Two proposed lower bounds for masses 9, 1 and ∞ and charges −1, −2 and 2

In the 3D continuum (ħ = 1), three particles with masses 9, 1 and ∞ and charges −1, −2 and 2 have
H = p₁²/18 + p₂²/2 + 2/r₁₂ − 2/r₁₃ − 4/r₂₃.
E is the bottom of the spectrum, with particle 3 fixed.
Test these claims.
(a) In exp(−18r₁₃ − 4r₂₃), H has a mean of −18.4808 and a variance of 47.84. Free particles have energy 0, so by Temple's inequality E ≥ −18.4808 − 47.84/18.4808.
(b) The state exp(−18r₁₃ − 4r₂₃) minimizes the rest of H, and any change to it costs energy, so adding its repulsion gives E ≥ −26 + 2·3.759.

Final and intermediate bounds are rounded outwards (lower ones down, upper ones up) unless marked otherwise, with their coefficients rounded in the safe direction, a claim's repulsion down and a claim's variance up. The gap comes from the printed bounds.

1. A trial state. Any state's mean energy bounds E from above. Put r₁₂ = x + y, r₁₃ = x + z, r₂₃ = y + z, with volume r₁₂r₁₃r₂₃ dx dy dz. For the weight exp(−αx − βy − γz), let Π = αβγ. In units of 1/Π³, the overlap (the integral of 1) is 2(α + β + γ)(αβ + αγ + βγ) − 4Π, and the integral of 1/r₁₂ is 2α²β² + (α + β + γ)Π. By parts, ψ = e^(−F) has ⟨p²⟩ = ⟨∇²F⟩/2. Take ψ = exp(−4r₁₃ − r₂₃/2).
ψ² has (α, β, γ) = (8, 1, 9), Π = 72 and overlap 2·18·89 − 4·72 = 2916. 1/r₁₂ gives 2·8² + 1296 = 1424, 1/r₁₃ gives 2·72² + 1296 = 11664 and 1/r₂₃ gives 2·9² + 1296 = 1458.
Then p₁² gives 4·11664 = 46656 and p₂² gives (1/2)·1458 = 729. The kinetic energy is (1/18)·46656 + (1/2)·729 = 5913/2 and the net attraction is −2·1424 + 2·11664 + 4·1458 = 26312.
Multiplying the exponents by λ gives ⟨H⟩ ≤ 1.0139λ² − 9.0233λ. At λ ≈ 4.450, E ≤ −9.0233²/(4·1.0139) ≤ −20.07.

2. A bound that holds. Without 2/r₁₂ the ground state is exp(−18r₁₃ − 4r₂₃), at −18 − 8 = −26, and the next level is 6 higher. The bare ground state has ⟨r₁₂⟩ = 3/36 + 3/8 − (3·18² + 7·18·4 + 3·4²)/(2·22³) ≤ 0.3868, so by Cauchy–Schwarz 2/r₁₂ is at least 2/0.3868 times its projector. That lifts this one state and leaves the next level where it is.
E ≥ −26 + min(2/0.3868, 6) = −20142/967 ≥ −20.83.

3. The claims.
(a) comes to −21.06 (rounded up). That's true, as E ≥ −20.83, but the argument fails. Temple needs the rest of the spectrum to lie above 0, but a continuum already starts at −18.
(b) comes to −18.49 (rounded down), and is false: the trial state lies at least 1.58 below it. A small change costs only at second order, and lowers the repulsion at first order. First-order perturbation theory is an upper bound.

Result: −20.83 ≤ E ≤ −20.07. The gap is 3.8% of the trial state's total binding, 20.07.